Pairing of 14 active electrons in shells of a spherical metal cluster: quasi-spin bounds

Above two frozen levels, the model keeps six levels (1d, 2s, 1f, 2p, 1g, 2d) at ε = 0, 0.6, 1.6, 2.7, 3.4, 5 (in model units), with room for Ω = 5, 1, 7, 3, 9, 5 time-reversed pairs. All 14 electrons are paired (seniority 0). With p_j pairs in level j, and S₊ = Σ S_j₊ creating a pair in any state,
H = 1.2 p₂ + 3.2 p₃ + 5.4 p₄ + 6.8 p₅ + 10 p₆ − G S₊S₋, G = 0.4.
Bound the lowest energy E in this sector.

Bounds are rounded outwards (lower ones down, upper ones up), and the terms that go into them to the safe side. Gaps come from the printed numbers, unless stated otherwise.

The levels are quasi-spins 5/2, 1/2, 7/2, 3/2, 9/2, 5/2, with S_j₊S_j₋ = p_j(Ω_j − p_j + 1). The Fermi sea p = (5, 1, 1, 0, 0, 0) gives E ≤ 4.4 − 0.4·(5·1 + 1·1 + 1·7) = −0.8. The total quasi-spin is ≤ 15, so its Casimir gives S₊S₋ ≤ 7·24 = 168 and E ≥ 4.4 − 0.4·168 = −62.8. The state φ that attains 168 fills each level to 7/30, and has energy (7/30)·151 − 67.2 ≤ −31.9.

Schur complement. The state φ draws 7 of 30 places without replacement, so its energy variance is (7·23/29)·[1076.76/30 − (151/30)²] ≤ 58.62. Orthogonal to φ the quasi-spin is ≤ 14, so S₊S₋ ≤ 6·23 and H ≥ 4.4 − 0.4·138 = −50.8. With φ's energy rounded down, the lower root of (−31.97 − E)(−50.8 − E) = 58.62 gives E ≥ −53.6.

Pair vibrations (RPA). Close the lowest two levels, with six pairs and energy 1.2. Let b = S_j₋/√Ω_j above and S_j₊/√Ω_j below. Then b†b is at most the number of excitations and [b, b†] ≤ 1, so Bogoliubov's sum of squares for true bosons, if stable, still bounds H from below. Give the bosons the coupling 0.078, and bound the other 0.322 of G by the Casimir. The modes solve
5/z + 1/(z − 1.2) + 7/(3.2 − z) + 3/(5.4 − z) + 9/(6.8 − z) + 5/(10 − z) = 1/0.078.
At z = 1.93 the left side is at most 2.591 + 1.370 + 5.512 + 0.865 + 1.849 + 0.620 < 1/0.078, so this chemical potential is stable, and the roots below that are ≤ 0.55 and 1.69. Their shifts from the closed levels give the zero-point energy, and the extra pair counts at the chemical potential, so E ≥ 1.2 + 1.93 − (0.55 − 0) − (1.69 − 1.2) − 0.322·168 ≥ −52.1.

Two-level pieces. Write H as a sum of five pieces, each with one step of the spectrum and a share of G, so that E is at least the sum of their minima. With q pairs above level k, a piece is tridiagonal in q, for two quasi-spins that Perron–Frobenius makes maximal.
k | piece | quasi-spins | q | lowest ≥
1 | 1.2 q − 0.056 S₊S₋ | 5/2, 25/2 | 2 to 7 | −3.25
2 | 2 q − 0.1 S₊S₋ | 3, 12 | 1 to 7 | −7.05
3 | 2.2 q − 0.116 S₊S₋ | 13/2, 17/2 | 0 to 7 | −12.69
4 | 1.4 q − 0.068 S₊S₋ | 8, 7 | 0 to 7 | −8.10
5 | 3.2 q − 0.06 S₊S₋ | 25/2, 5/2 | 0 to 5 | −8.60
Piece 1 has diagonal (−0.568, −0.712, −0.632, −0.328, 0.2, 0.952) and off-diagonal −0.056·(√345, √704, √945, √960, √665). Shifted by 3.25, its pivots are 2.68, 2.13, 1.58, 1.05, 0.585, 0.64 > 0.
Piece 2 has diagonal (−1, −1.6, −1.8, −1.6, −1, 0, 1.4) and off-diagonal −0.1·(√276, √660, √1008, √1200, √1140, √756). Shifted by 7.05, its pivots are 6.05, 4.99, 3.93, 2.88, 1.89, 1.02, 1.0 > 0.
Piece 5 has diagonal (−7.98, −4.3, −0.38, 3.78, 8.18, 12.82) and off-diagonal −0.06·(√665, √960, √945, √704, √345). Shifted by 8.60, its pivots are 0.620, 0.439, 0.342, 2.44, 15.7, 21 > 0.
Summing all five, E ≥ −39.69.

Barta. No off-diagonal element of H is positive, so E is at least the least local energy Hψ/ψ of any ψ > 0. With the amplitude Π x_j^p_j on each placement of the 7 pairs, Hψ/ψ = Σ 2ε_j p_j − G[7 + (Σ p_j/x_j)(Σ (Ω_j − p_j) x_j)]. For x = 1, 0.895, 0.718, 0.598, 0.541, 0.443, the five lowest of the 478 fillings p and the highest are
(0, 0, 0, 0, 2, 5): 63.6 − 0.4·(7 + 14.984·16.502) ≥ −38.11
(0, 0, 0, 0, 7, 0): 47.6 − 0.4·(7 + 12.94·16.012) ≥ −38.08
(0, 0, 0, 1, 6, 0): 46.2 − 0.4·(7 + 12.763·15.955) ≥ −38.06
(0, 0, 0, 2, 5, 0): 44.8 − 0.4·(7 + 12.587·15.898) ≥ −38.05
(0, 0, 0, 3, 4, 0): 43.4 − 0.4·(7 + 12.4105·15.841) ≥ −38.04
(3, 1, 0, 0, 0, 3): 31.2 − 0.4·(7 + 10.89·14.575) ≥ −35.09
So E ≥ −38.11.

The projected BCS state (S₁₊ + 0.89 S₂₊ + 0.73 S₃₊ + 0.61 S₄₊ + 0.54 S₅₊ + 0.43 S₆₊)⁷|0⟩/7! has a squared norm of about 8451, the t⁷ coefficient of (1 + t)⁵ (1 + 0.7921 t) (1 + 0.5329 t)⁷ (1 + 0.3721 t)³ (1 + 0.2916 t)⁹ (1 + 0.1849 t)⁵. It has ⟨p⟩ ≈ 2.09, 0.360, 1.89, 0.611, 1.49, 0.555 and, from unrounded values, Σ 2ε_j⟨p_j⟩ ≤ 25.4901 and ⟨S₊S₋⟩ ≥ 155.8145, so E ≤ 25.4901 − 0.4·155.8145 ≤ −36.835. Barta's least and greatest local energies Hψ/ψ for a converged ψ > 0 (478 components, 30 ms) give −36.840 ≤ E ≤ −36.839, with ⟨p⟩ ≈ 2.08, 0.357, 1.90, 0.602, 1.50, 0.562. That upper bound is a gain of 36.039 on the sea, of which this projected state misses 0.011%.

The column G = 0.4 gives the gap from each lower bound above to −36.839, as a share of that gain. The other two use their own gains, and retuned, unrounded bounds.
method | G = 0.1 | G = 0.4 | G = 1.6 | time
Casimir | 961% | 72% | 14% | <1 ms
Schur | 890% | 47% | 0.78% | <1 ms
bosons | 221% | 42% | 8.6% | 0.2 s
two-level pieces | 191% | 7.9% | 0.38% | 90 ms
Barta | 112% | 3.5% | 0.13% | 40 ms